Three-photon Rabi model with a Kerr term: can a converged truncation be trusted?

A doublet (σz = ±1, σ₊ = σ₋† = |↑⟩⟨↓|) couples to an untruncated oscillator a. In units of a's quantum,
H = a†a + 2.5σz + 0.0032a†²a² + 0.08(a³ + a†³)(σ₊ + σ₋).
Among the states that H connects to |1,↓⟩ (one quantum), the lowest level seems to settle when a few are kept. Is that plateau the sector's ground energy?

Bounds are rounded outwards (lower ones down, upper ones up). Gaps and percentages come from the printed numbers.

a³σ₊ annihilates |1,↓⟩, and a†³σ₊ and a†³σ₋ alternately generate |1,↓⟩, |4,↑⟩, |7,↓⟩, |10,↑⟩, |13,↓⟩, …. In this chain d(n) = ⟨n|H|n⟩ and β(n) = ⟨n−1|H|n⟩², counting sites from 0.
|6j+1,↓⟩: d(2j) = (6j+1) − 2.5 + 0.0032(6j+1)(6j) = 0.1152j² + 6.0192j − 1.5, β(2j) = 0.0064(6j+1)(6j)(6j−1).
|6j+4,↑⟩: d(2j+1) = (6j+4) + 2.5 + 0.0032(6j+4)(6j+3) = 0.1152j² + 6.1344j + 6.5384, β(2j+1) = 0.0064(6j+4)(6j+3)(6j+2).
Thus d = −1.5, 6.5384, 4.6344, 12.788, 10.9992, 19.268, 17.5944, 25.9784, … and β = 0, 0.1536, 1.344, 4.608, 10.9824, 21.504, 37.2096, 59.136, ….

Cut after sites 1, 2, 3, 4, 6 and 8, the chain gives the upper bounds −1.51906307, −1.51959284, −1.51962295, −1.51962503, −1.51962526 and −1.51962526.

Further along, a flat wave of alternating sign has about this energy:
n | (d(n) + d(n+1))/2 | β(n+1) | β(n+2) | mean d minus both √β
2 | 8.7112 | 4.608 | 10.9824 | 3.25
4 | 15.1336 | 21.504 | 37.2096 | 4.40
10 | 35.7832 | 229.7856 | 298.368 | 3.35
20 | 74.8072 | 1599.8976 | 1839.552 | −8.08
40 | 170.1352 | 11908.7616 | 12801.6 | −52.1
100 | 594.3592 | 178034.0736 | 183374.784 | −256
200 | 1762.1992 | 1403235.9936 | 1424284.224 | −616
400 | 5825.8792 | 11142343.8336 | 11225911.104 | −863
1000 | 31840.9192 | 173318899.3536 | 173838855.744 | 5491

For any weight q > 0, a link can lower the energy by at most qψ(n)² + (β/q)ψ(n−1)², by a completed square. So H ≥ diag R, with R(n) = d(n) − q(n) − β(n+1)/q(n+1) and q(0) = 0. The weights q(2j) = 0.0025(6j+1)(6j) and q(2j+1) = 0.0025(6j+4)(6j+3) give
R(2j) = 0.1152j² + 6.0192j − 1.5 − 0.0025(6j+1)(6j) − 2.56(6j+2) = 0.0252j² − 9.3558j − 6.62,
R(2j+1) = 0.1152j² + 6.1344j + 6.5384 − 0.0025(6j+4)(6j+3) − 2.56(6j+5) = 0.0252j² − 9.3306j − 6.2916.
So the lowest energy is E ≥ R(372) = −874.9796.

Now keep up to 420 sites exact. Positive Schur pivots on those sites prove each lower bound. With S = d(0) − E ≈ 866:
last site kept | lower (pivots) | upper (chain cut there) | gap/S | time
52 | −875 (tail) | −58 | 0.94 | 10 ms
101 | −875 (tail) | −213 | 0.76 | 20 ms
169 | −875 (tail) | −454 | 0.49 | 20 ms
246 | −875 (tail) | −685 | 0.22 | 30 ms
330 | −875.0 (tail) | −836.1 | 0.045 | 40 ms
419 | −867.9023 | −867.8945 | 9.0e-6 | 50 ms
(tail): set by the least R further out.

So the plateau is misleading: E lies at least 866.37 below −1.51962526. The last trial state peaks on site 356, |1069,↓⟩, with ⟨a†a⟩ ≈ 1070 and ⟨σz⟩ ≈ −4e-4, where the chain cut after site 8 has ⟨a†a⟩ ≈ 1.01 and ⟨σz⟩ ≈ −0.995 (uncertified). The first bound is short by 0.82% of S.